A two-dimensional donor with Rashba and Dresselhaus couplings

In effective atomic units, H = ½p² + 3.2σ_xp_y − 2.8σ_yp_x − 1/r, with Pauli matrices σ. The Rashba and Dresselhaus constants are 3 and 0.2, with x along [110]. Enclose E, the lowest level with J_z = L_z + σ_z/2 ≡ 1/2 mod 2, in the 2D continuum.

Bounds are rounded outwards (lower ones down, upper ones up). Gaps and percentages come from the printed numbers.

Without the attraction, H₀ has the lowest band ½p² − √((3.2p_y)² + (2.8p_x)²). Its minimum is at |p| = 3.2, where the energy is E₀ = −3.2²/2 = −5.12.

Absorbing the coupling into a matrix gauge field costs at most (7.84 + 10.24)/2, so the diamagnetic inequality gives E ≥ −2 − 9.04 = −11.04. Giving 0.19p² to the attraction puts its lowest level in this sector, n = 1/2, at −2/0.38. Then the band of H₀ − 0.19p² starts at −3.2²/1.24 = −256/31. Together, E ≥ −13.522. From above, the trial function e^(−λr) with n, m, spin = 1/2, 0, ↑ has ⟨H⟩ = 0.5λ² − 2λ, and λ = 2 gives E ≤ −2.

To prove E ≥ ε, show that H − ε has no negative eigenvalue. For a share t of the kinetic energy, write H − ε = [t(p² + λ²)/2 − 1/r] + W. The bracket is diagonal in the Sturmians, which are Coulomb functions with the common exponent λ and ⟨1/r⟩ = 1. Its entries are tλn − 1, with n = radial nodes + |m| + ½, so only the first few are negative. If W ≥ 0, then W ≥ WP(PWP)⁻¹PW for any projector P (Aronszajn), and with P on a few Sturmians that leaves a finite matrix. For one function φ, with w = ⟨s, Wφ⟩ on each Sturmian s, the determinant changes sign, so that one negative eigenvalue is lifted, if ⟨φ, Wφ⟩ + Σw²/(tλn − 1) < 0. Sturmians left out of a table have w = 0.

Take t = 0.28, λ = 4.5 and ε = −10. Then the band of H₀ − 0.14p² starts at −3.2²/1.44 = −64/9. That is at least ε + tλ²/2 = −7.165, so W ≥ 0. For the single Sturmian φ with n, m, spin = 1/2, 0, ↑,
  Wφ = [1.62/r − 0.125 + 3.2σ_xp_y − 2.8σ_yp_x]φ.
The table has each operator's element between s and φ at λ = 1. By scaling, w is their sum with the weights −0.125/4.5 ≈ −0.027778, 3.2 and −2.8, plus 1.62 for s = φ.
s (n, m, spin) | overlap | σ_xp_y | σ_yp_x | w | tλn − 1 | w²/(tλn − 1)
1/2, 0, ↑ | 1/2 | 0 | 0 | 1.606 | −0.37 | −6.971
3/2, 0, ↑ | −1/2 | 0 | 0 | 0.01389 | 0.89 | 2.2e-4
3/2, 1, ↓ | 0 | √2/4 | −√2/4 | 2.121 | 0.89 | 5.055
3/2, −1, ↓ | 0 | −√2/4 | −√2/4 | −0.1414 | 0.89 | 0.02247
The last column and ⟨φ, Wφ⟩ = 1.606 add up to −0.29 < 0. That lifts the bracket's only negative entry, so E ≥ −10.

A mixture φ = Σ c·s does better, at t = 0.25, λ = 4 and ε = −8.96. Then the band of H₀ − 0.125p² starts at −3.2²/1.5 = −512/75. That covers ε + tλ²/2 = −6.96. With ⟨X⟩ for ⟨s, Xφ⟩ at λ = 4,
  w = ⟨s, Wφ⟩ = 3·n·c + 0.96⟨1⟩ + 3.2⟨σ_xp_y⟩ − 2.8⟨σ_yp_x⟩.
s (n, m, spin) | c | ⟨1⟩ | ⟨σ_xp_y⟩ | ⟨σ_yp_x⟩ | w | tλn − 1 | w²/(tλn − 1)
1/2, 0, ↑ | 6 | 0.75000 | −0.70711 | 0.70711 | 5.4773 | −0.5 | −60.002
3/2, 0, ↑ | 0 | −0.75000 | 0 | 0 | −0.72000 | 0.5 | 1.0368
3/2, 1, ↓ | −2 | −0.750000 | 2.12132 | −2.12132 | 3.0079 | 0.5 | 18.095
3/2, −1, ↓ | 0 | 0 | −2.1213 | −2.1213 | −0.84852 | 0.5 | 1.4400
5/2, 0, ↑ | 0 | 0 | 0.70711 | −0.70711 | 4.2427 | 1.5 | 12.000
5/2, 1, ↓ | 0 | 0.43301 | 0 | 0 | 0.41569 | 1.5 | 0.115
5/2, 2, ↑ | 0 | 0 | −1.73205 | −1.73205 | −0.69282 | 1.5 | 0.32000
Here Σ cw = 26.85 and the last column sums to −27.00. Their total is negative, so E ≥ −8.96.

Now P takes all Sturmians with n ≤ N. The upper bound is Rayleigh–Ritz's in the same shells, with its own λ, and both are checked in interval arithmetic.
N | functions | λ | t | lower | upper | gap/binding | seconds, given λ
1/2 | 1 | 4.5 | 0.28 | −10.0 | −2.0 | 2.5 | 0.008
3/2 | 4 | 4 | 0.25 | −8.87 | −7.51 | 0.43 | 0.007
5/2 | 9 | 4 | 0.228 | −8.47 | −8.06 | 0.13 | 0.009
9/2 | 25 | 4 | 0.218 | −8.305 | −8.280 | 0.0079 | 0.01
13/2 | 49 | 4 | 0.218 | −8.29444 | −8.29302 | 4.5e-4 | 0.02
19/2 | 100 | 4 | 0.218 | −8.2938265 | −8.293807 | 6.1e-6 | 0.03
27/2 | 196 | 4 | 0.21 | −8.293818413 | −8.293818343 | 2.2e-8 | 0.04
The binding energy obeys 3.173818343 ≤ E₀ − E ≤ 3.173818413, and relative gaps use its lower end. The earlier lower bounds fall short of the best upper one by 87% (diamagnetic inequality), 165% (shared kinetic energy), 54% (one-function projection) and 21% (mixture).

Perturbation theory from −2 adds −9.04 (|m| = 1) at second order. Its total, −11.04, is below the best lower bound by 87% of the binding energy.

Keeping only the lowest angular momenta, at N = 13/2 and the same λ, with t searched afresh:
max abs(m) | its weight in ψ at N = 27/2 (uncertified) | lower | upper
0 | 0.5848 | −10.0 | −1.9
1 | 0.3965 | −8.380 | −8.210
2 | 0.0147 | −8.306 | −8.269
3 | 0.0038 | −8.2949 | −8.2922
4 | 1.3e-4 | −8.29446 | −8.29284

The best Ritz function's moments (uncertified), with the first trial's in brackets, are ⟨1/r⟩ ≈ 5.40 (4.00), ⟨r⟩ ≈ 0.347 (0.500), ⟨σ_xp_y⟩ ≈ −2.35 (0) and ⟨σ_yp_x⟩ ≈ 1.31 (0).

Varying a factor on the coupling:
factor | E₀ | binding at least | at most
0.3 | −0.4608 | 2.2713 | 2.2714
0.7 | −2.5088 | 2.8405 | 2.8406
1 | −5.12 | 3.1738 | 3.1739
1.4 | −10.0352 | 3.4786 | 3.4787